Temple and Lehmann bounds for a shifted logarithmic potential in two dimensions, |m| = 1

In the continuum in two dimensions, H = −∇² + V(r) (ħ = 1, mass ½), with V(r) = 2 ln(1 + r). Bound the lowest level E with |m| = 1, using N-term polynomials in r times r^(3/2) e^(−0.8r) or in r² times r^(3/2) e^(−0.175r²) as reduced radial functions. Errors are relative to the kinetic energy.

Bounds are rounded outwards (lower ones down, upper ones up), and Temple's parameter ρ is rounded down. Errors and the gap come from the printed numbers.

Temple's bound, E ≥ ⟨H⟩ − σ²/(ρ − ⟨H⟩) with σ² = ⟨H²⟩ − ⟨H⟩², follows from (H − E)(H − ρ) ≥ 0. It needs a ρ above ⟨H⟩ and no higher than the rest of this sector's spectrum. Interval arithmetic shows V + 0.75/r² ≥ 4.3117 + 0.02745236/sinh²(0.26r) − 2.751996 sech²(0.26r). That Pöschl–Teller potential, a constant plus α²s(s − 1)/sinh²(αr) − α²b(b + 1) sech²(αr) with α = 0.26, s = 1.31 and b = 5.9, adds −α²(b − s − 2n)² to that constant for n nodes. It therefore has its second level at 4.3117 − (0.26·2.59)² ≈ 3.8582, so take ρ = 3.85. For reference, node counting gives 2.97478970 < E < 2.97478971, with a kinetic energy near 0.671. The tables give the N-term Ritz upper bound, that state's variance and Temple bound, and Lehmann's lower bound. Brackets give errors from the middle of the node count's interval.

For u = r^(3/2) e^(−0.8r), Hu/u = 2.4/r − 0.64 + 2 ln(1 + r). ⟨1/r⟩ = 8/15 ≈ 0.5333333 and ⟨ln(1 + r)⟩ ≈ 1.192193, so ⟨H⟩ ≈ 3.02439. The square is 5.76/r² − 3.072/r + 0.4096 + 4 ln²(1 + r) + 9.6 ln(1 + r)/r − 2.56 ln(1 + r), so ⟨H²⟩ ≈ 2.4576 − 1.6384 + 0.4096 + 6.1698 + 5.0723 − 3.0520 ≈ 9.4189 and σ² ≈ 0.2720. Temple subtracts 0.2720/0.8256 ≈ 0.3295.
With u normalized and ru added, the matrices of 1, H and H² are S ≈ [[1, 2.5], [2.5, 7.8125]], H ≈ [[3.02439, 7.60796], [7.60796, 25.5529]] and G ≈ [[9.41892, 23.0327], [23.0327, 85.5053]]. From the unrounded entries, Ritz's equation is λ² − 7.13030λ + 12.4165 ≈ 0. Lehmann's bound, the best Temple bound in the span, is the root below ρ of det(G − ρH − λ(H − ρS)), here λ² − 13.6851λ + 31.6517 ≈ 0.
N | Ritz | its σ² | its Temple bound | Lehmann
1 | 3.0244 (7.4%) | 0.272 | 2.694 (42%) | 2.694 (42%)
2 | 3.024 (7.3%) | 0.320 | 2.636 (50%) | 2.947 (4.1%)
3 | 2.988 (2.0%) | 0.0555 | 2.923 (7.7%) | 2.9706 (0.62%)
4 | 2.97571 (0.14%) | 0.00358 | 2.9716 (0.48%) | 2.9730 (0.27%)
6 | 2.97503 (0.036%) | 0.00393 | 2.9705 (0.64%) | 2.97386 (0.14%)
8 | 2.9747948 (0.00076%) | 0.0000232 | 2.974768 (0.0032%) | 2.974774 (0.0023%)
At N = 8 (1.1 s), the Ritz state's innermost 1% of probability carries 22% of σ², and its outermost 1% carries 50%. The node count's ρ = 3.908 would take Lehmann's bound to 2.974776 (0.0020%).

For u = r^(3/2) e^(−0.175r²), Hu/u = 1.4 − 0.1225r² + 2 ln(1 + r). ⟨r²⟩ = 40/7 ≈ 5.71428571 and ⟨ln(1 + r)⟩ ≈ 1.14549723, so ⟨H⟩ ≈ 2.9909945. The square is 1.96 − 0.343r² + 0.01500625r⁴ + 4 ln²(1 + r) + 5.6 ln(1 + r) − 0.49r² ln(1 + r), so ⟨H²⟩ ≈ 1.960000 − 1.960000 + 0.735000 + 5.513031 + 6.414784 − 3.677084 ≈ 8.985731 and σ² ≈ 0.039683. Temple subtracts 0.039683/0.85901 ≈ 0.04620.
Adding r²u gives S ≈ [[1, 5.71429], [5.71429, 48.9796]], H ≈ [[2.99099, 17.0085], [17.0085, 163.325]] and G ≈ [[8.98573, 50.8377], [50.8377, 561.778]]. From the unrounded entries, Ritz's equation is λ² − 7.07069λ + 12.2019 ≈ 0. Lehmann's is λ² − 7.67113λ + 13.9190 ≈ 0.
N | Ritz | its σ² | its Temple bound | Lehmann
1 | 2.991 (2.4%) | 0.0397 | 2.944 (4.6%) | 2.944 (4.6%)
2 | 2.991 (2.4%) | 0.0400 | 2.944 (4.6%) | 2.945 (4.4%)
3 | 2.97638 (0.24%) | 0.00925 | 2.9657 (1.4%) | 2.9669 (1.2%)
4 | 2.9762 (0.21%) | 0.00789 | 2.9671 (1.1%) | 2.9678 (1.0%)
6 | 2.97507 (0.042%) | 0.00266 | 2.9720 (0.42%) | 2.9722 (0.39%)
8 | 2.974880 (0.013%) | 0.00121 | 2.9734 (0.21%) | 2.9735 (0.19%)
At N = 8 (1.2 s), the Ritz state's innermost 1% of probability carries 49% of σ², and its outermost 1% carries 6%.

With ρ = 3.85, the tables give at best 2.974774 ≤ E ≤ 2.9747948, a gap of 0.0031%.